Ground state of 13 particles with the Riesz repulsion 1/r² in a 2D harmonic trap

13 identical classical particles move in 2 dimensions, each with the energy U = ρ²/2 at distance ρ from the centre. Each of the 78 pairs adds v = 1/r², with r the straight-line distance. Enclose the lowest energy E₀ over all configurations.

Bounds, including the cost of any other n, are rounded outwards (lower ones down, upper ones up). Gaps come from the printed bounds.

The tangent in r² at r = 2.26 gives v ≥ 0.39157 − 0.038333r² (rounded outwards). As Σ_pairs r² ≤ 13 Σρ², each particle is left with U − 0.498329ρ² ≥ 0, and E₀ ≥ 30.5. A regular 13-gon at ρ = 1.93 has the distances 0.924, 1.794, 2.56, 3.177, 3.609, 3.832. Unrounded, they give v = 1.172, 0.3108, 0.1526, 0.09909, 0.07677, 0.06811, with U = 1.86245, so E₀ ≤ 48.65.

The best of 600 numerical descents (one mirror line), with its particles grouped by ρ, and with distances and energies from the unrounded positions:
particles | ρ | azimuths φ (°) | nearest r | ΣU | Σv within
4 | 0.85 to 0.87 | 40 130 220 311 | 1.213 | 1.4721 | 3.3970
9 | 1.96 to 2.17 | 0 40 81 120 161 200 241 280 320 | 1.3 to 1.4 | 19.1481 | 7.0289
Pairs between rows add 10.1943. The total, verified and rounded up, gives E₀ ≤ 41.241.

Let K(x, x′) = Σ_m K_m(ρ, ρ′) cos m(φ − φ′). If each K_m is a positive semidefinite form in a few functions of ρ, then Σ_ij K, with i = j included, is a sum of squares. Subtracting it and sharing the one-body terms among the pairs gives E₀ ≥ 78 min [v − 2K(x, x′) + W(x) + W(x′)] with W = [U − K(x, x)]/12. With functions adapted to the trial configuration above, a semidefinite program picks K at sampled positions, and the minimum is then bounded rigorously on small cells, and far out by the growth of U. Its dual, the relaxed optimum, is a pair distribution that no configuration need have. The table gives its (uncertified) particle count and mean ρ in zones cut midway between the rows above. Gaps are relative to 13a|v′(a)| = 15.2, with a = 1.31 the median nearest distance.
functions for m = 0, 1, … | relaxed optimum | lower bound | gap | seconds
3 1 1 1 | 9.95 at 1.16, 3.05 at 2.37 | 34.24 | 46% | 6.9
4 2 2 1 1 | 4.06 at 0.87, 8.94 at 1.93 | 38.85 | 16% | 7.5
5 3 3 2 2 2 1 1 | 4.46 at 0.92, 8.54 at 2.05 | 40.852 | 2.6% | 8.3
6 5 4 4 4 3 3 2 2 1 1 1 | 3.98 at 0.86, 9.02 at 2.06 | 41.208 | 0.22% | 13
8 7 6 6 5 5 5 4 4 3 3 2 2 2 1 1 1 | 4 at 0.86, 9 at 2.06 | 41.225 | 0.11% | 16

A harmonic costs nothing on a thin ring where its own sum vanishes. On the trial's largest row, the unrounded angles give Σ_ij cos m(φ − φ′) = 0.0004, 5×10⁻⁷, 4×10⁻⁵, 0.03, 0.05, 7×10⁻⁵, 2×10⁻⁵, 0.03, 80.64, 0.04, 3×10⁻⁶, 0.001, 0.29, 0.38 for m = 1 to 14. Of the best kernel's gap of 0.016 (with shares from unrounded values), 16% is the trial's Σ_ij K, led by m = 1 (5%), m = 4 (5%) and m = 5 (3%). Passing from sampled positions to whole cells loses 59%, and the rest is pairs above the minimum.

The number n of particles with ρ < 1.4375 is 4 in the trial and 4 in the best kernel's relaxed optimum. Once n is fixed, pairs with two, one or no particles there can have separate minima. For n = 4 a new kernel gives 6 × 0.526669 + 36 × 0.528684 + 36 × 0.528758 ≥ 41.227. One more kernel is made for n = 0 to 3 together and one for n = 5 to 13 together (64 s in all), and each n takes the best bound from any kernel, the earlier ones included:
n | E, at least
0 to 1 | 41.752
2 | 41.569
3 | 41.368
4 | 41.227
5 | 41.340
6 | 41.475
7 to 13 | 41.607
Every ground state thus has n = 4, and any other n costs at least 0.099 more. In all, 41.227 ≤ E₀ ≤ 41.241, a gap of 0.092% against the tangent's 71%.